Moment bounds for a tetrahedron of two-orbital ions with 10 electrons

The cluster has eight orbitals and 10 electrons, with model parameters in eV:
- ions A, B, C and D: orbitals a and b at ε = 0; U = 2.5, J = 0.5
Each atom has Σ εᵢnᵢ + U Σ nᵢ↑nᵢ↓, plus Kanamori's (U − 5J/2)nᵢnⱼ − 2J Sᵢ·Sⱼ + J(c†ᵢ↑c†ᵢ↓cⱼ↓cⱼ↑ + h.c.) for each pair of its orbitals. The hopping −t Σσ (c†ᵢσ cⱼσ + h.c.) has t = 1.4 for A(a)–B(a), B(a)–C(a), C(a)–D(a), A(a)–D(a), A(a)–C(a) and B(a)–D(a); t = 0.35 for A(b)–B(b), B(b)–C(b), C(b)–D(b), A(b)–D(b), A(b)–C(b) and B(b)–D(b).

E(S) is this finite model's lowest energy with total spin S, measured from 12 eV, the rounded minimum without hopping. Do high-degree operators on single atoms or bilinears between atoms give the better lower bound?

Bounds are rounded outwards (lower ones down, upper ones up, after a tiny safety margin that can shift even round values). Gaps and percentages come from the printed numbers.

Writing n(s) for n electrons with spin s, the interacting atoms have these lowest energies at and near their fillings:
- A, B, C and D: 1(1/2) at 0; 2(0) at 2; 2(1) at 1; 3(1/2) at 5; 4(0) at 10

Without hopping, a lowest state has 2(1) on A, 2(1) on B, 3(1/2) on C and 3(1/2) on D, at 1 + 1 + 5 + 5. With it, numerical eigenvectors give E(0) ≤ −5.0783, E(1) ≤ −5.1009, E(2) ≤ −5.0896 and E(3) ≤ −5.0249. For certified lower bounds we minimize ⟨H⟩ over symmetric moments that make ⟨X†Y⟩ positive semidefinite for X and Y in one list for the whole cluster, in a state annihilated by Σnᵢ − 10, by the total Sᶻ − S and S⁺, and by operators that lead to an impossible sector. The list always has 1, c, c† and the bilinears within each atom.

One route adds the bilinears between atoms, which gives the D, Q and G conditions. The other makes each interacting atom's density matrix positive, and adds the spin-½ parts of its cubic operators c†cc and quintic ones c†c†ccc, with adjoints, in which just one orbital, a hopping one, appears an odd number of times. For example, with A's orbitals numbered in order, the commutator of c₁↑ with that atom's energy is 2.5n₁↓c₁↑ + n₂↑c₁↑ + 1.5n₂↓c₁↑ − 0.5S⁻₂c₁↓ + 0.5c†₁↓c₂↓c₂↑. Spin dressing adds Sᶻc↑ + S⁻c↓, with an ion's spin and another atom's hopping electron.

constraints | moments for each S | seconds | E(0) ≥ | E(1) ≥ | E(2) ≥ | gap/|E(1)|
atomic density matrices | 27, 51, 51 | 0.2 | −6.301 | −6.301 | −6.301 | 24%
those + cubic | 55, 107, 107 | 0.5 | −5.736 | −5.717 | −5.531 | 12%
those + cubic + quintic | 115, 227, 227 | 0.8 | −5.626 | −5.610 | −5.484 | 10%
DQG | 55, 116, 116 | 0.5 | −5.296 | −5.255 | −5.1333 | 3.0%
DQG + atomic density matrices | 58, 121, 121 | 0.9 | −5.296 | −5.255 | −5.1333 | 3.0%
both routes | 138, 281, 281 | 1.5 | −5.232 | −5.211 | −5.1191 | 2.2%
both + spin dressing | 172, 355, 355 | 2.5 | −5.1256 | −5.1475 | −5.1127 | 0.91%

For the triplet, which hopping takes down to −5.10 eV, the atomic route leaves 3.3 times the gap that DQG does. The trial states put the quintet 11.3 meV above the triplet, but the best bracket on E(2) is 23.1 meV wide, so the table doesn't prove that order. These are some uncertified optimal moments for S = 1, each rounded on its own, where a hop is Σσ (c†c + h.c.).

mean of | first row | with cubic | DQG | last row | trial state, symmetrized
electrons in A(a) | 1.000 | 1.029 | 0.902 | 0.888 | 0.779
electrons in A(b) | 1.500 | 1.471 | 1.598 | 1.612 | 1.721
spin squared on A | 1.375 | 1.211 | 0.946 | 0.886 | 0.708
hop A(a)–B(a) | 0.667 | 0.644 | 0.709 | 0.728 | 0.801
hop A(b)–B(b) | 0.333 | 0.353 | 0.254 | 0.256 | 0.183
spin product of A and B | −0.292 | −0.237 | −0.149 | −0.129 | −0.069

Scaling every hopping changes the comparison as follows.

S | factor | E(S) ≤ | with cubic | gap | DQG | gap
0 | 0.25 | −0.7454 | −1.395 | 87% | −1.324 | 78%
0 | 0.5 | −1.9863 | −2.793 | 41% | −2.531 | 27%
0 | 2 | −13.3289 | −13.3898 | 0.46% | −13.3481 | 0.14%
0 | 4 | −30.0538 | −30.0811 | 0.091% | −30.0586 | 0.016%
1 | 0.25 | −0.8484 | −1.388 | 64% | −1.299 | 53%
1 | 0.5 | −2.0109 | −2.783 | 38% | −2.480 | 23%
1 | 2 | −12.3318 | −12.503 | 1.4% | −12.3837 | 0.42%
1 | 4 | −26.9679 | −27.0330 | 0.24% | −26.9934 | 0.095%
2 | 0.25 | −0.9868 | −1.319 | 34% | −1.217 | 23%
2 | 0.5 | −2.1713 | −2.680 | 23% | −2.358 | 8.6%
2 | 2 | −11.3115 | −11.431 | 1.1% | −11.3262 | 0.13%
2 | 4 | −23.8694 | −23.9121 | 0.18% | −23.8763 | 0.029%